An electron in a tetragonal nanocrystal with 16 facets

In nm, the crystal is cut out by x + 2z ≤ 17 and x + y + 2z ≤ 18, with their images under all sign changes and the exchange of x and y. Bound the lowest eigenvalue λ of the continuum −∇² with hard walls, and the confinement energy 38.1λ/m meV for an effective mass of m = 0.25 electron masses.

Bounds are rounded outwards (lower ones down, upper ones up). Gaps, percentages and energies in meV come from the printed bounds.

facet | copies | corners | area | distance from (0, 0, 0) | copies×area/distance
x + 2z = 17 | 8 | (1, −1, 8), (17, −1, 0), (17, 1, 0), (1, 1, 8), (0, 0, 17/2) | 33√5/2 | 17√5/5 | 660/17
x + y + 2z = 18 | 8 | (1, 1, 8), (17, 1, 0), (1, 17, 0) | 64√6 | 3√6 | 512/3

The volume is 748 + 3072 = 3820, and a ball of that volume has a lower level (Faber–Krahn), so λ ≥ 0.1049. A trial state that is constant on scaled copies of the surface gives λ ≤ π²Σ(area/distance)/(3×volume) ≈ π²×209.49/(3×3820.0), at most 0.1805.

The section at height z or −z has the area S = 644 − 144z + 8z² for 0 ≤ z ≤ 8 and 1156 − 272z + 16z² for 8 ≤ z ≤ 17/2. By Faber–Krahn in the plane it costs at least V = (2.4048255…)²π/S, so the lowest level of −f″ + Vf is a lower bound. With each slab's least V, integrate −f″ + Vf = 0.0958f downwards from f(17/2) = 0:

down to z | largest S | V ≥ | −f′/f
8 | 4.000 | 4.54 | 2.69
7.5 | 14.00 | 1.29 | 1.45
7 | 28.00 | 0.648 | 1.01
6.5 | 46.00 | 0.394 | 0.775
6 | 68.00 | 0.267 | 0.622
5.5 | 94.00 | 0.193 | 0.512
5 | 124.0 | 0.146 | 0.428
4.5 | 158.0 | 0.114 | 0.360
4 | 196.0 | 0.0926 | 0.304
3.5 | 238.0 | 0.0763 | 0.255
3 | 284.0 | 0.0639 | 0.212
2.5 | 334.0 | 0.0543 | 0.173
2 | 388.0 | 0.0468 | 0.136
1.5 | 446.0 | 0.0407 | 0.102
1 | 508.0 | 0.0357 | 0.068
0.5 | 574.0 | 0.0316 | 0.035
0 | 644.0 | 0.0282 | 0.00064

With no node and f still growing at the middle, λ ≥ 0.0958. Among states even under x → −x, y → −y and z → −z, Liu's Crouzeix–Raviart bound (20073 faces) puts the first two levels above 0.125 and 0.286. Given the second, Lehmann–Goerisch turns each Ritz upper bound into a lower one, here with polynomials on 134 tetrahedra:

degree | functions | lower | upper | gap/upper | time
2 | 185 | 0.1307 | 0.1353 | 3.4% | 30 ms
3 | 614 | 0.13264 | 0.13276 | 0.090% | 70 ms
4 | 1446 | 0.132688 | 0.132715 | 0.020% | 0.2 s
6 | 4855 | 0.1327006 | 0.1327056 | 0.0038% | 0.8 s

With 0.1327006 ≤ λ ≤ 0.1327056, the energy is 20.2235 to 20.2244 meV, of which Faber–Krahn proves 79% and the slices 72%. The lowest level that is odd under x → −x lies in [0.235829, 0.235880], by the same method, so it is 15.716 to 15.725 meV higher. The lowest level that is odd under z → −z lies in [0.32804, 0.32833], by the same method, so it is 29.768 to 29.814 meV higher.